Blume–Capel model on the star lattice, with J₁, J₂, J₃, J₄, J₅ and D

The infinite star lattice has sites (0,−5), (−5,0), (5,0), (3,1), (1,3), (0,5), repeated with periods (4,4) and (−4,8), with metric R² = x² + xy + y². Each site has a spin S = 0 or ±1, and H = Σ J SᵢSⱼ + Σ D Sᵢ², counting each pair once, with couplings labelled by symmetry class.

class | R² | example | pairs per site
1 | 3 | (5,0) to (3,1) | 1
2 | 4 | (3,1) to (1,3) | 1/2
3 | 13 | (5,0) to (1,3) | 2
4 | 25 | (5,0) to (0,5) | 1
5 | 27 | (7,0) to (1,3) | 1

Bound the ground-state energy per site, E₀, for (J₁, J₂, J₃, J₄, J₅, D) = (3, 3, 1, 1, 1, 1), (20, −15, 2, −4, 4, 10), (4, 2, −4, 1, 1, 3) and (3, −2, 1, −1, −1, 3).

With spatial averages Q = ⟨S²⟩ and C = ⟨SᵢSⱼ⟩, the energy per site is E = J₁C₁ + (1/2)J₂C₂ + 2J₃C₃ + J₄C₄ + J₅C₅ + DQ. An inequality that holds in every state of a small cluster can be averaged over all the cluster's symmetry images. That makes it a linear constraint on these moments in any configuration, periodic or not. Below, a, b, c, … are the values on a cluster's sites, in order, and brackets give the classes of their pairs. Each step adds a constraint that the last optimum violates, and minimizes E again. The steps were picked from a wider search, with the final certificate known.

For (3, 3, 1, 1, 1, 1), E = Q + 3C₁ + (3/2)C₂ + 2C₃ + C₄ + C₅. Term by term, E ≥ −17/2 at the moments (Q, C₁, C₂, C₃, C₄, C₅) = (0, −1, −1, −1, −1, −1).
On the pair a (5,0), b (0,5) [in class 4], a² + b² + 2ab ≥ 0 in all 3² states, so L₁ = Q + C₄ ≥ 0. It was −1 at the last optimum; now linear programming gives E ≥ −15/2 at (0, −1, −1, −1, 0, −1).
On the triangle a (5,0), b (3,1), c (1,3) [ab in class 1; bc in 2; ac in 3], ab + ac + bc ≥ −1 in all 3³ states, so L₂ = 1 + C₁ + C₂ + C₃ ≥ 0. It was −2; now E ≥ −9/2 at (0, −1, 1, −1, 0, −1).
On (5,0), (3,1), (0,5) [ab in 1; bc in 3; ac in 4], a² + c² + ab + 2ac + bc ≥ 0 in all 3³ states, so L₃ = 2Q + C₁ + C₃ + 2C₄ ≥ 0. It was −2; now E ≥ −7/2 at (0, −1, −1, 1, 0, −1).
On (4,−1), (5,0), (3,1) [all pairs in class 1], ab + ac + bc ≥ −1 in all 3³ states, so L₄ = 1 + 3C₁ ≥ 0. It was −2; now E ≥ −17/6 at (0, −1/3, −1, 1/3, 0, −1).
On (7,0), (3,1), (1,3) [bc in 2; ab in 3; ac in 5], ab + ac + bc ≥ −1 in all 3³ states, so L₅ = 1 + C₂ + C₃ + C₅ ≥ 0. It was −2/3; now E ≥ −13/6 at (0, −1/3, −1, 1/3, 0, −1/3).
The certificate is E + 13/6 = (1/2)L₂ + (1/2)L₃ + (2/3)L₄ + L₅, in which no term is negative. From above, a search of periodic cells suggests S = −1 at (3,−4), (−1,−3), (4,−1), (5,0), (−4,1), (1,3), (−3,4), (7,5), (0,7); otherwise S = +1, with periods (12,0), (0,12) (18-site cell). Per cell SᵢSⱼ sums to −6 over 18, −9 over 9, 12 over 36, −18 over 18 and −6 over 18 pairs, and the moments are (1, −1/3, −1, 1/3, −1, −1/3), so E₀ = −13/6.
Relative to the ordering energy (a uniformly random configuration’s energy minus this one’s), 2/3 + 13/6 = 17/6, the gap went 224%, 188%, 82%, 47%, 24%, 0, and dropping one constraint reopens it to 24% (L₂), 24% (L₃), 47% (L₄) or 24% (L₅). The simpler choice of S = −1 where 2x + y ≡ 4, 5 mod 6; otherwise S = +1 (6-site cell) has moments (1, −1/3, −1, 1/3, 1/3, −1/3), so the certificate's nonzero term is L₃ = 8/3, and it lies (1/2)·(8/3) = 4/3 above the lower bound.

For (20, −15, 2, −4, 4, 10), E = 10Q + 20C₁ − (15/2)C₂ + 4C₃ − 4C₄ + 4C₅. With L₁ to L₅, E ≥ −157/6 at (0, −1/3, 1, −1, 1, −1).
On (3,1), (1,3) [in class 2], the integer N = a−b has ⟨N⟩ = 0 and ⟨N²⟩ = 2Q − 2C₂, so N(N−1) ≥ 0 gives L₆ = Q − C₂ ≥ 0. It was −1; now E ≥ −97/6 at (1, −1/3, 1, −1, 1, −1).
On (4,−1), (7,0), (1,3) [ab, ac in 3; bc in 5], ab + ac + bc ≥ −1 in all 3³ states, so L₇ = 1 + 2C₃ + C₅ ≥ 0. It was −2; now E ≥ −44/3 at (0, −1/3, 0, 0, 1, −1).
On the sites of L₁, (a−b)(a−b−1) ≥ 0 gives L₈ = Q − C₄ ≥ 0. It was −1; now E ≥ −73/6 at (1, −1/3, 1, 0, 1, −1).
On the sites of L₅, −ab + ac − bc ≥ −1 in all 3³ states, so L₉ = 1 − C₂ − C₃ + C₅ ≥ 0. It was −1; now E ≥ −65/6 at (1, −1/3, 1, −1/3, 1, −1/3).
The certificate is E + 65/6 = (20/3)L₄ + (37/6)L₆ + (8/3)L₇ + (23/6)L₈ + (4/3)L₉ + (1/6)(1 − C₄). Take S = +1 where x ≡ 0, 5, 7 mod 12; otherwise S = −1 (18-site cell). Per cell SᵢSⱼ sums to −6 over 18, 9 over 9, −12 over 36, 18 over 18 and −6 over 18 pairs, which matches the optimum, so E₀ = −65/6.
Relative to the ordering energy, 20/3 + 65/6 = 35/2, the gap went 88%, 30%, 22%, 7.6%, 0, and dropping one constraint reopens it to 76% (L₄), 29% (L₆), 30% (L₇), 22% (L₈) or 7.6% (L₉). For general couplings the multipliers are J₁/3 on L₄, (4J₃ − 3J₂ − 4J₅)/6 on L₆, (2J₃ + J₅)/3 on L₇, (3J₂ − 4J₃ + 4J₅ + 6D)/6 on L₈, (2J₅ − 2J₃)/3 on L₉ and (4J₃ − 3J₂ − 6J₄ − 4J₅ − 6D)/6 on (1 − C₄). Varying D alone, the proof holds for 37/6 ≤ D ≤ 61/6.

For (4, 2, −4, 1, 1, 3), E = 3Q + 4C₁ + C₂ − 8C₃ + C₄ + C₅. With L₁ to L₉, E ≥ −34/3 at (0, −1/3, −1, 1, 0, −1).
On (5,0), (1,3) [in class 3], (a−b)(a−b−1) ≥ 0 gives L₁₀ = Q − C₃ ≥ 0. It was −1; now E ≥ −28/3 at (1, −1/3, −1, 1, −1, −1).
On (4,−1), (5,0), (1,3) [ab in 1; ac, bc in 3], (a+b−2c)(a+b−2c−1) ≥ 0 gives L₁₁ = 3Q + C₁ − 4C₃ ≥ 0. It was −4/3; now E ≥ −19/3 at (1, −1/3, −1, 2/3, −1, −2/3).
On the sites of L₁₁, ab − ac − bc ≥ −1 in all 3³ states, so L₁₂ = 1 + C₁ − 2C₃ ≥ 0. It was −2/3; now E ≥ −38/9 at (5/9, −1/3, −1, 1/3, −5/9, −1/3).
On the sites of L₆, a² + b² + 2ab ≥ 0 in all 3² states, so L₁₃ = Q + C₂ ≥ 0. It was −4/9, but (5/9, −1/3, −5/9, 1/3, −5/9, −7/9) still reaches −38/9.
On (4,−3), (7,0), (1,3) [all pairs in class 5], a² + b² + c² + 2ab + 2ac + 2bc ≥ 0 in all 3³ states, so L₁₄ = Q + 2C₅ ≥ 0. It was −1; now E ≥ −67/18 at (5/9, −1/3, −5/9, 1/3, −5/9, −5/18).
On the sites of L₁₁, a² + b² + 2c² + 2ab − 3ac − 3bc ≥ 0 in all 3³ states, so L₁₅ = 2Q + C₁ − 3C₃ ≥ 0. It was −2/9; now E ≥ −11/3 at (2/3, −1/3, −2/3, 1/3, −2/3, −1/3).
The certificate is E + 11/3 = L₁ + (1/24)L₄ + (29/8)L₁₂ + L₁₃ + (1/2)L₁₄ + (1/4)L₁₅. Take S = −1 at (3,−4), (−1,−3), (4,−1), (−4,1), (1,3), (−3,4); S = +1 at (1,−4), (4,−3), (−3,−1), (3,1), (−4,3), (−1,4); otherwise S = 0, with periods (12,0), (0,12) (18-site cell). Per cell SᵢSⱼ sums to −6 over 18, −6 over 9, 12 over 36, −12 over 18 and −6 over 18 pairs, which matches the optimum, so E₀ = −11/3.
Relative to the ordering energy, 2 + 11/3 = 17/3, the gap went 135%, 100%, 47%, 9.8%, 9.8%, 0.98%, 0, and dropping one constraint reopens it to 3.7% (L₁), 28% (L₁₂), 5.9% (L₁₃), 5.9% (L₁₄) or 0.98% (L₁₅). Dropping just L₄ costs nothing. As C₃ = 1/3 + (1/6)L₄ − (1/2)L₁₂, any configuration within ε of E₀ has 1/3 − (4/29)ε ≤ C₃ ≤ 1/3 + 4ε.

For (3, −2, 1, −1, −1, 3), E = 3Q + 3C₁ − C₂ + 2C₃ − C₄ − C₅. With L₁ to L₁₅, E ≥ −11/3 at (1/3, −1/3, 1/3, −1, 1/3, 1).
On (7,0), (1,3) [in class 5], (a−b)(a−b−1) ≥ 0 gives L₁₆ = Q − C₅ ≥ 0. It was −2/3; now E ≥ −3 at (1, −1/3, 1, −1, 1, 1).
On the sites of L₅, (a+b−2c)(a+b−2c−1) ≥ 0 gives L₁₇ = 3Q − 2C₂ + C₃ − 2C₅ ≥ 0. It was −2; now E ≥ −13/7 at (1, −1/3, 5/21, −19/21, 1, 17/21).
On a (4,−1), b (5,0), c (3,1), d (1,3) [ab, ac, bc in 1; cd in 2; ad, bd in 3], a² + b² + c² + 2ab + 2ac + ad + 2bc + bd + cd ≥ 0 in all 3⁴ states, so L₁₈ = 3Q + 6C₁ + C₂ + 2C₃ ≥ 0. It was −4/7; now E ≥ −5/3 at (1, −1/3, 5/9, −7/9, 1, 5/9).
On a (4,−1), b (5,0), c (7,0), d (3,1), e (1,3), add these lines, whose means follow the arrows:
  b² + c² + d² + e² → 4Q
  ab + ad → 2C₁
  −2(bc + de) → −4C₂
  2(be + cd) → 4C₃
  −3ce → −3C₅
Over 3⁵ states the least sum is −1, so L₁₉ = 1 + 4Q + 2C₁ − 4C₂ + 4C₃ − 3C₅ ≥ 0. It was −8/3; now E ≥ −7/9 at (1, −1/3, 7/27, −17/27, 1, 7/27).
On a (−3,−1), b (4,−1), c (−4,1), d (3,1), e (−4,3), f (1,3), g (−1,4) [ac, bd, fg in 1; ce, df in 2; ae, bf, dg, eg in 3; bg, ef in 4; cg in 5; ag, cf, de in a further class 7, with R² = 39; af, be in a further class 8′, with R² = 48; ab, cd in a further class 9, with R² = 49; ad, bc in a further class 10, with R² = 52], N = a+b+c−d−e+f−2g has ⟨N⟩ = 0 and ⟨N²⟩ = 10Q − 4C₁ − 4C₂ + 8C₃ − 6C₄ − 4C₅, so N(N−1) ≥ 0 gives L₂₀ = 5Q − 2C₁ − 2C₂ + 4C₃ − 3C₄ − 2C₅ ≥ 0. It was −8/9; now E ≥ −2/3 at (2/3, −1/3, 2/3, −1/3, 2/3, −1/3).
The certificate is E + 2/3 = (5/12)L₄ + (5/8)L₈ + (1/4)L₁₈ + (1/4)L₁₉ + (1/8)L₂₀. Take S = −1 where x ≡ 0, 5, 7 mod 12; S = +1 for 1, 3, 8; otherwise S = 0 (18-site cell). Per cell SᵢSⱼ sums to −6 over 18, 6 over 9, −12 over 36, 12 over 18 and −6 over 18 pairs, which matches the optimum, so E₀ = −2/3.
Relative to the ordering energy, 2 + 2/3 = 8/3, the gap went 113%, 88%, 45%, 38%, 4.2%, 0, and dropping one constraint reopens it to 8.9% (L₄), 4.8% (L₈), 20% (L₁₈), 6.9% (L₁₉) or 4.2% (L₂₀). For general couplings the multipliers are (8J₁ + J₂ + 16J₃ − 22J₄ − 16J₅ − 22D)/24 on L₄, (2J₃ + 4J₅ − J₂)/6 on L₇, (2J₄ + 32J₅ + 18D − 11J₂ − 32J₃)/16 on L₈, (J₂ + 2J₄ + 2D)/8 on L₁₈, (6J₄ + 8J₅ + 6D − 5J₂ − 8J₃)/24 on L₁₉ and (11J₂ + 32J₃ − 18J₄ − 32J₅ − 18D)/48 on L₂₀. Varying J₅ alone, the proof holds for −1 ≤ J₅ ≤ −13/16.

The searches whose results were kept took 0.5 s.